The transverse-field Ising model on a strip of 5 edge-sharing triangles, at Γ = 1.5

With Pauli matrices on 7 sites, H = C − Γ Σ Xᵢ and C = Σ J ZᵢZⱼ over 11 bonds:
J = −1 on 1–2, 1–3, 2–3, 2–4, 3–4, 3–5, 4–5, 4–6, 5–6, 5–7, 6–7
Bound the lowest energy E₀.

Bounds are rounded outwards (lower ones down, upper ones up), and the values g(b) are rounded down before they are summed. Errors come from the printed bounds.

C is least, −11, in 2 configurations, such as all up. So −11 − 7×1.5 = −21.5 ≤ E₀ ≤ −11. Give each site half of its bonds' energy, of size at most ½Σ|J|. Xᵢ anticommutes with that, so E₀ ≥ −2×√(1.5² + 1²) − 2×√(1.5² + 1.5²) − 3×√(1.5² + 2²) ≥ −15.349.

No off-diagonal element is positive, so E₀ ≥ min Hψ/ψ over configurations, for any ψ > 0 (Barta). Take ψ = r^(C/2) with r = 0.702. If flipping site i raises C by 2bᵢ, then Hψ/ψ = Σ g(bᵢ) with g(b) = −b/2 − 1.5×0.702ᵇ, which is at least −2.365 at b = 4, −2.019 at 3, −1.74 at 2, −1.553 at 1, −1.5 at 0, −1.637 at −1, −2.044 at −2, −2.836 at −3, −4.177 at −4. The worst configuration at each value of C:
C | configurations | down spins of the worst | Hψ/ψ
−11 | 2 | {} | 3g(4) + 2g(3) + 2g(2) ≥ −14.613
−7 | 4 | {1} | 2g(4) + g(3) + 2g(2) + g(1) + g(−2) ≥ −13.826
−5 | 12 | {2} | g(4) + g(3) + 3g(2) + g(0) + g(−3) ≥ −13.94
−3 | 12 | {3} | g(3) + 3g(2) + g(1) + g(0) + g(−4) ≥ −14.469
−1 | 24 | {1,6} | 3g(2) + g(1) + g(0) + g(−2) + g(−3) ≥ −13.153
1 | 36 | {1,4} | 2g(2) + g(1) + g(0) + g(−1) + g(−2) + g(−4) ≥ −14.391
3 | 28 | {2,5} | g(1) + 4g(0) + g(−3) + g(−4) ≥ −14.566
5 | 10 | {2,3,5,6} | 2g(0) + 2g(−1) + 2g(−2) + g(−4) ≥ −14.539
So Barta's bound is E₀ ≥ −14.613.

The eigenvector certifies −13.83200 ≤ E₀ ≤ −13.83199. It has mean X ≈ 0.57, and weight ≈ 0.54 on the 2 minima of C. Optimized Barta and Rayleigh bounds, with sizes counted after symmetry, and errors from that upper end relative to the 2.83199 that it gains below −11:
  log ψ ∝ C (1 parameter): −14.600 (27%) and −13.628 (7.2%)
  a weight per bond (6 parameters): −14.464 (22%) and −13.643 (6.7%)
  + ZᵢZⱼ at distance 2 (10 parameters): −14.190 (13%) and −13.787 (1.6%)
  + all ZᵢZⱼ (12 parameters): −14.106 (9.7%) and −13.797 (1.2%)
  + any function of each bᵢ (17 parameters): −13.912 (2.8%) and −13.8265 (0.19%)
Minimizing ⟨H⟩ subject only to ⟨O†O⟩ ≥ 0 needs no enumeration. It gives −14.153 (11%; 40 moments) with O spanned by 1 and single Paulis, −14.153 (11%; 82 moments) with bond ZZ too and −13.847 (0.53%; 438 moments, 0.3 s) with all bond strings.

The two simple lower bounds at other fields, each retuned:
Γ | anticommutation ≥ | r | Barta ≥ | E₀ ≤
0.25 | −11.15 | 0.43 | −11.16 | −11.07
1 | −13.15 | 0.622 | −12.71 | −12.22
3 | −23.85 | 0.834 | −23.03 | −22.22
10 | −70.92 | 0.9495 | −70.56 | −70.29